Bose–Hubbard model on the kagome lattice at filling 1/3

Each site of the infinite kagome lattice (corner-sharing triangles) holds any number of bosons, n = b†b. A site has 4 neighbours.
H = −Σ_⟨ij⟩ K_ij + Σ u_i, with K_ij = b_i†b_j + h.c. and u = 15n(n − 1).
Bound e, the lowest energy per site at mean density ⟨n⟩ = 1/3.

Bounds and percentage ranges are rounded outwards (lower ends down, upper ends up). Gaps and other percentages come from the printed numbers.

Anderson's bound writes H as a sum of overlapping cluster Hamiltonians h, each at least its lowest level. A chemical potential handles the density: replacing u by v = u + 4n shifts e by 4/3. Each h conserves N = Σ n, so small N can be diagonalized (levels at or near the minimum are rounded down, to certified floors). For the tail of large N, h is bounded by a sum of one-site floors, since ±K_ij ≤ n_i + n_j.
A bond has h = −K₁₂ + ¼(v₁ + v₂). On |1, 1⟩, |2, 0⟩ (symmetrized) it is [2, −2; −2, 19/2]. For N = 0…2 the lowest levels are 0, −0.0001, 1.5. For whole n the floor is 3.75n² − 3.75n ≥ 0 on each end, so h ≥ 0 for all N. So e ≥ −4/3 + 2 × (−0.0001) ≥ −1.334.

For the star of bonds around a site, let h be 0.51u + 1.23n at the centre, plus the mean of 0.49u + 1.12n − 2K over its 4 neighbours. For N = 0…5 the lowest levels are 0, −0.3521, −0.3528, −0.138, 0.306, 1.589. For whole n the floor is 7.65n² − 8.42n ≥ 3n − 3.77 on the centre and 1.8375n² − 2.0575n ≥ 3n − 3.22 on each of 4 tips, so h ≥ 3N − 16.65, which is at least 1.35 from N = 6 on. The stars add up to H with u replaced by u + 2.35n, so e ≥ −47/60 − 0.3528 ≥ −1.137.

Trial states bound e from above. The best Gutzwiller product of one-site states that was found has probabilities P(0), P(1), … ≈ 0.669, 0.329, 0.002, <0.001, … with |⟨b⟩| = 0.51. From its unrounded amplitudes, on-site energy 0.0678 and hopping −1.0306 give e ≤ −0.962. Products of clusters of 2 sites, holding 1/4 of the bonds, give −0.974. Those of 3 sites, holding 1/2 of the bonds, give −0.993.

In the table, a cluster's bonds first have equal weights within a class, each with its share of its ends. Then each u, n and bond gets its own weight. The chemical potential is optimized for every entry. Sectors up to the listed N are certified one by one, on symmetric states, which hold the lowest level by Perron–Frobenius. A double star is a bond and every bond that touches it. A star's rim is the bonds among its tips. 'With all neighbours' adds every adjacent site, and all bonds among them. Gaps from the reweighted bounds to −0.993 are relative to T = 1.05, the size of the hopping energy in the cluster product.
clusters | sites | N ≤ | states in the largest sector | e ≥ (equal) | e ≥ (reweighted) | gap | seconds
bonds | 2 | 24 | 13 | −1.334 | −1.334 | 32% | 0.08
triangles | 3 | 4 | 4 | −1.334 | −1.334 | 32% | 0.03
stars | 5 | 6 | 27 | −1.137 | −1.136 | 14% | 0.08
stars with their rims | 5 | 6 | 43 | −1.159 | −1.136 | 14% | 0.08
double stars | 7 | 8 | 606 | −1.117 | −1.105 | 11% | 0.6
bonds with all neighbours | 7 | 8 | 606 | −1.133 | −1.105 | 11% | 0.4
triangles with all neighbours | 9 | 10 | 1998 | −1.137 | −1.091 | 9.3% | 0.6

Once averaged over the lattice's symmetries, a state has the same ⟨n⟩, ⟨u⟩ and ⟨K⟩ throughout each class, and reweighting exploits that. The optimum of the equally weighted triangles with all neighbours has these uncertified averages:
part | averages | its best share of the class's u or K
α: 3 sites of degree 4 | ⟨n⟩ = 0.33, ⟨u⟩ = 0.041 | 0.75
β: 6 sites of degree 2 | ⟨n⟩ = 0.34, ⟨u⟩ = 0.020 | 0.25
3 bonds α–α | ⟨K⟩ = 0.47 | 0.48
6 bonds α–β | ⟨K⟩ = 0.60 | 0.52
3 bonds β–β | ⟨K⟩ = 0.66 | <0.01
After reweighting, ⟨u⟩ = 0.047 on sites and ⟨K⟩ = 0.57 to 0.59 on bonds. Leaving the weights of n, of u or of the bonds unoptimized gives −1.111, −1.100 or −1.136. With all weights free, also making equivalent sites agree on every P(n) up to n = 4 adds nothing visible. At the reweighted optimum (−1.091) the 9-site cluster has N = 3, and P(n) ≈ 0.668, 0.330, 0.002, <0.001, … on a site of degree 4, against 0.669, 0.329, 0.002, <0.001, … in the cluster product. Thus −1.091 ≤ e ≤ −0.993, and the Gutzwiller bound is too high by 2.9% to 13% of T.

With the hopping scaled by s, using reweighted triangles with all neighbours:
s | e ≥ | Gutzwiller e ≤ | its largest |⟨b⟩|
1/4 | −0.263 | −0.227 | 0.48
1/2 | −0.533 | −0.463 | 0.49
3/4 | −0.809 | −0.709 | 0.50
5/4 | −1.378 | −1.224 | 0.51
3/2 | −1.669 | −1.492 | 0.52
2 | −2.262 | −2.046 | 0.53
As e is concave in s, the true hopping energy at s = 1 is at least (−2.262 + 0.993)/1 = −1.269 and at most (−0.993 + 0.263)/0.75 < −0.973.